Which excitation classes a density-matrix bound needs: thiophosgene (CSCl₂) with C–Cl at 2.5 Å, (8e, 8o)

The model geometry is planar C2v, with these bond lengths in Å: each C–Cl 1.73; C–S 1.60. Angle: Cl1–C–Cl2 111°. From there C–Cl1 and C–Cl2 are set to 2.5 Å, the pieces moving rigidly. H is the Coulomb Hamiltonian of 8 electrons in the 8 natural orbitals of a ¹A₁ CASSCF/cc-pVDZ solution, with 24 inner orbitals (11 a₁, 2 a₂, 3 b₁, 8 b₂) kept full. This finite model is defined by its integrals in double precision, and its lower bounds say nothing about the continuum.

Orbitals (C2v labels; main atomic weights):
1 (a₁): σ(C–S); S 3p 49%, C 2s 36%
2 (b₁): π(C–S); S 3p 60%, C 2p 39%
3 (a₁): σ(C–Cl); C 2p 35%, Cl 3p 33%, C 2s 28%
4 (b₂): σ(C–Cl); Cl 3p 82%, C 2p 16%
5 (a₁): σ*(C–Cl); Cl 3p 67%, C 2s 16%
6 (b₁): π*(C–S); C 2p 59%, S 3p 40%
7 (b₂): σ*(C–Cl); C 2p 66%, Cl 3p 18%
8 (a₁): σ*(C–S); S 3p 41%, C 2p 30%

The determinant Φ with occupations |22220000⟩ lies at −1354.1645 hartree. E is H's lowest singlet eigenvalue, in millihartree (mEh) from there, and −E will be called the correlation energy. If operators are sorted by whether each index is filled or empty in Φ, which classes tighten the lower bound?

Energy bounds are rounded outwards (lower ones down, upper ones up). The gaps and percentages that follow come from the printed numbers.

⟨H⟩ is linear in the one- and two-electron density matrices (the moments), so its minimum under conditions that every state obeys is a lower bound, here certified in interval arithmetic. The minimizing moments are called the optimum. With annihilators a, occupations n = a†a and their total N, ⟨B†B⟩ ≥ 0 for any linear combination B of monomials aa (D), a†a† (Q) or a†a (G). For aaa (T1) or a†aa (T2), the three-electron terms cancel in ⟨B†B + BB†⟩ ≥ 0. The moments are spin-invariant, and obey the sum rules ⟨X(N − 8)⟩ = ⟨XS_z⟩ = 0 for X = 1 or a†a.

Full CI (492 ¹A₁ functions) gives a state Ψ with the leading weights |22220000⟩ 0.724, |22202000⟩ 0.127, |22111010⟩ 0.058, |20220200⟩ 0.025, |22022000⟩ 0.011, |11220101⟩ 0.0072 and occupations 1.973, 1.909, 1.879, 1.649, 0.377, 0.095, 0.092, 0.026. Ψ proves E ≤ −178.617 and is numerically exact, so a lower bound's gap to that is its own slack. DQG gives E ≥ −205.7 in 0.2 s, a gap of 27.083 mEh, or 15% of the correlation energy.

Write o for an annihilator on the filled orbitals 1, 2, 3 and 4, and v for one on the empty 5, 6, 7 and 8. The column Φ has ⟨B†B⟩, or ⟨B†B + BB†⟩, in Φ for a monomial B on distinct spin orbitals. Moments are uncertified. Barring one class of monomials from the B of DQG gives:
class | monomials | Φ | E ≥ without it | factor on the gap
oo (D) | C(8,2) = 28 | 1 | −210.6 | ×1.18
ov (D) | 8×8 = 64 | 0 | −210.7 | ×1.18
vv (D) | C(8,2) = 28 | 0 | −211.8 | ×1.23
o†o† (Q) | C(8,2) = 28 | 0 | −215.2 | ×1.35
o†v† (Q) | 8×8 = 64 | 0 | −212.2 | ×1.24
v†v† (Q) | C(8,2) = 28 | 1 | −214.8 | ×1.34
o†o (G) | 8×8 = 64 | 0 | −411 | ×8.58
o†v (G) | 8×8 = 64 | 0 | −800 | ×22.9
v†o (G) | 8×8 = 64 | 1 | −742 | ×20.8
v†v (G) | 8×8 = 64 | 0 | −344.4 | ×6.12

Without vv, the optimum violates D, for example on orbitals 1 [σ(C–S)], 7 [σ*(C–Cl)] and 8 [σ*(C–S)]. Take B₁ = a₁↓a₁↑, B₂ = a₇↓a₇↑ and B₃ = a₈↓a₈↑.
rounded mean of | Ψ | optimum
B₁†B₁ = n₁↑n₁↓ | 0.978 | 0.973
B₂†B₂ = n₇↑n₇↓ | 0.013 | 0.023
B₃†B₃ = n₈↑n₈↓ | 0.005 | 0.011
B₁†B₂ = a†₁↑a†₁↓a₇↓a₇↑ | −0.021 | −0.063
B₁†B₃ = a†₁↑a†₁↓a₈↓a₈↑ | −0.058 | −0.093
B₂†B₃ = a†₇↑a†₇↓a₈↓a₈↑ | 0.001 | −0.017
For B = B₁ + 4B₂ + 5B₃, the last column gives ⟨B†B⟩ = 0.973 + 16×0.023 + 25×0.011 − 8×0.063 − 10×0.093 − 40×0.017 = −0.498, against 0.603 in Ψ.

Without o†o†, the optimum violates Q, for example on orbitals 4 [σ(C–Cl)] and 5 [σ*(C–Cl)]. Take B₁ = a†₅↑a†₅↓ and B₂ = a†₄↑a†₄↓.
rounded mean of | Ψ | optimum
B₁†B₁ = (1−n₅↑)(1−n₅↓) = 1 − n₅↑ − n₅↓ + n₅↑n₅↓ | 0.774 | 0.743
B₂†B₂ = (1−n₄↑)(1−n₄↓) = 1 − n₄↑ − n₄↓ + n₄↑n₄↓ | 0.142 | 0.119
B₁†B₂ = a₅↓a₅↑a†₄↑a†₄↓ = a†₄↑a†₄↓a₅↓a₅↑ | −0.323 | −0.337
In the last column the cross term's size exceeds the Cauchy–Schwarz limit √(0.743×0.119) = 0.297. For B = B₁ + 2B₂, ⟨B†B⟩ = 0.743 + 4×0.119 − 4×0.337 = −0.129, against 0.050 in Ψ.

Without o†v, the optimum violates G, for example on orbitals 2 [π(C–S)], 3 [σ(C–Cl)], 5 [σ*(C–Cl)] and 6 [π*(C–S)]. Take B₁ = a†₆↓a₂↓, B₂ = a†₅↑a₃↑ and B₃ = a†₂↑a₆↑.
rounded mean of | Ψ | optimum
B₁†B₁ = n₂↓(1−n₆↓) = n₂↓ − n₂↓n₆↓ | 0.949 | 0.792
B₂†B₂ = n₃↑(1−n₅↑) = n₃↑ − n₃↑n₅↑ | 0.794 | 0.747
B₃†B₃ = (1−n₂↑)n₆↑ = n₆↑ − n₂↑n₆↑ | 0.042 | 0.196
B₁†B₂ = a†₂↓a₆↓a†₅↑a₃↑ = −a†₂↓a†₅↑a₆↓a₃↑ | 0.004 | −0.022
B₁†B₃ = a†₂↓a₆↓a†₂↑a₆↑ = a†₂↑a†₂↓a₆↓a₆↑ | −0.174 | −0.380
B₂†B₃ = a†₃↑a₅↑a†₂↑a₆↑ = −a†₂↑a†₃↑a₆↑a₅↑ | −0.006 | −0.338
For B = B₁ + B₂ + 2B₃, the last column gives ⟨B†B⟩ = 0.792 + 0.747 + 4×0.196 − 2×0.022 − 4×0.380 − 4×0.338 = −0.593, against 1.199 in Ψ.

Now add one three-index class to DQG. An eigenvalue is the least value of a condition's mean square over B with coefficients of norm 1, here at the DQG optimum (– if above −10⁻⁵).
class | monomials | Φ | eigenvalue | E ≥ | gap closed
ooo (T1) | C(8,3) = 56 | 1 | – | −205.7 | 0%
oov (T1) | C(8,2)×8 = 224 | 0 | −0.011 | −202.6 | 11%
ovv (T1) | 8×C(8,2) = 224 | 0 | −0.017 | −201.5 | 16%
vvv (T1) | C(8,3) = 56 | 1 | – | −205.7 | 0%
o†oo (T2) | 8×C(8,2) = 224 | 0 | −0.015 | −205.2 | 1.8%
o†ov (T2) | 8×8×8 = 512 | 0 | −0.015 | −201.6 | 15%
o†vv (T2) | 8×C(8,2) = 224 | 1 | – | −205.7 | 0%
v†oo (T2) | 8×C(8,2) = 224 | 1 | – | −205.7 | 0%
v†ov (T2) | 8×8×8 = 512 | 0 | −0.016 | −201.6 | 15%
v†vv (T2) | 8×C(8,2) = 224 | 0 | −0.010 | −205.4 | 1.1%

Within ovv, the DQG optimum violates T1, for example on orbitals 1 [σ(C–S)], 7 [σ*(C–Cl)] and 8 [σ*(C–S)]. For B = a₈↑a₇↓a₁↑ (braces are anticommutators), {B†, B} = n₁↑n₇↓n₈↑ + (1−n₁↑)(1−n₇↓)(1−n₈↑) = 1 − n₁↑ − n₇↓ − n₈↑ + n₁↑n₇↓ + n₁↑n₈↑ + n₇↓n₈↑ has the mean 0.003 in Ψ, but −0.006 in that optimum. Alone, this inequality gives E ≥ −205.5, closing 0.7% of the gap.

Two classes in the same B also bring their cross terms. The best six of the 21 pairs within T1 or T2:
pair | their separate shares | E ≥ | gap closed
o†ov with v†ov | 15% and 15% | −194.79 | 40%
oov with ovv | 11% and 16% | −195.17 | 39%
o†ov with v†vv | 15% and 1.1% | −197.50 | 30%
o†oo with v†ov | 1.8% and 15% | −197.68 | 30%
o†ov with v†oo | 15% and 0% | −198.7 | 26%
o†vv with v†ov | 0% and 15% | −199.4 | 23%

Across o†ov and v†ov, the DQG optimum violates T2, for example on orbitals 1 [σ(C–S)], 2 [π(C–S)], 5 [σ*(C–Cl)] and 6 [π*(C–S)]. Take B₁ = a†₁↑a₆↑a₂↑ and B₂ = a†₅↓a₆↑a₂↓.
rounded mean of | Ψ | DQG
{B₁†, B₁} = (1−n₁↑)n₂↑n₆↑ + n₁↑(1−n₂↑)(1−n₆↑) = n₁↑ − n₁↑n₂↑ − n₁↑n₆↑ + n₂↑n₆↑ | 0.0052 | 0.0048
{B₂†, B₂} = n₂↓(1−n₅↓)n₆↑ + (1−n₂↓)n₅↓(1−n₆↑) | 0.0092 | −0.0003
{B₁†, B₂} = [n₆↑ + (1−n₆↑)]a†₂↑a†₅↓a₂↓a₁↑ = a†₂↑a†₅↓a₂↓a₁↑ | 0.0002 | −0.0047
The last column's −0.0003 for B₂ is already impossible, and the cross term makes it worse. For B = B₁ + B₂, ⟨B†B + BB†⟩ = 0.0048 − 0.0003 − 2×0.0047 = −0.0049, against 0.0148 in Ψ. Alone, this 2×2 block gains next to nothing.

Across oov and ovv, the DQG optimum violates T1, for example on orbitals 2 [π(C–S)], 3, 4 [σ(C–Cl)], 5 [σ*(C–Cl)], 6 [π*(C–S)] and 7 [σ*(C–Cl)]. Take B₁ = a₇↑a₅↑a₂↑, B₂ = a₆↑a₄↑a₃↑, B₃ = a₇↑a₃↑a₂↑ and B₄ = a₅↑a₄↑a₂↑, with {B₁†, B₂} = 0.
rounded mean of | Ψ | DQG
{B₁†, B₁} = n₂↑n₅↑n₇↑ + (1−n₂↑)(1−n₅↑)(1−n₇↑) = 1 − n₂↑ − n₅↑ − n₇↑ + n₂↑n₅↑ + n₂↑n₇↑ + n₅↑n₇↑ | 0.0410 | 0.0463
{B₂†, B₂} = n₃↑n₄↑n₆↑ + (1−n₃↑)(1−n₄↑)(1−n₆↑) | 0.0414 | 0.0406
{B₃†, B₃} = n₂↑n₃↑n₇↑ + (1−n₂↑)(1−n₃↑)(1−n₇↑) | 0.0269 | 0.0395
{B₄†, B₄} = n₂↑n₄↑n₅↑ + (1−n₂↑)(1−n₄↑)(1−n₅↑) | 0.0357 | 0.0285
{B₁†, B₃} = [n₂↑n₇↑ − (1−n₂↑)(1−n₇↑)]a†₅↑a₃↑ = −(1 − n₂↑ − n₇↑)a†₅↑a₃↑ | −0.0038 | −0.0075
{B₁†, B₄} = −[n₂↑n₅↑ − (1−n₂↑)(1−n₅↑)]a†₇↑a₄↑ = (1 − n₂↑ − n₅↑)a†₇↑a₄↑ | 0.0022 | 0.0083
{B₂†, B₃} = −[n₃↑ + (1−n₃↑)]a†₄↑a†₆↑a₇↑a₂↑ = −a†₄↑a†₆↑a₇↑a₂↑ | −0.0124 | −0.0184
{B₂†, B₄} = [n₄↑ + (1−n₄↑)]a†₃↑a†₆↑a₅↑a₂↑ = a†₃↑a†₆↑a₅↑a₂↑ | −0.0157 | −0.0251
{B₃†, B₄} = [n₂↑ + (1−n₂↑)]a†₃↑a†₇↑a₅↑a₄↑ = a†₃↑a†₇↑a₅↑a₄↑ | 0.0236 | 0.0311
For B = B₁ − B₂ + 2B₃ − 3B₄, the last column gives ⟨B†B + BB†⟩ = 0.0463 + 0.0406 + 4×0.0395 + 9×0.0285 − 4×0.0075 − 6×0.0083 + 4×0.0184 − 6×0.0251 − 12×0.0311 = −0.0286, against 0.1551 in Ψ. Alone, this 4×4 block gains next to nothing.

From the best pair, classes are added according to the eigenvalue that they expose at the last optimum.
added | eigenvalue | spin-adapted operators | E ≥ | gap over −E | DQG gap closed | seconds
o†ov, v†ov | −0.017 | 384 | −194.79 | 9.1% | 40% | 0.6
v†oo | −0.0075 | 472 | −191.50 | 7.2% | 52% | 0.7
v†vv | −0.0067 | 560 | −186.86 | 4.6% | 70% | 0.9
o†oo | −0.0047 | 648 | −183.09 | 2.5% | 83% | 1.4
o†vv | −0.0025 | 736 | −180.134 | 0.85% | 94% | 1.6
ooo, oov, ovv, vvv | not calculated | 960 | −180.111 | 0.84% | 94% | 2.0

With 40% of the operators, o†ov and v†ov bring 43% of what all of T1 and T2 bring.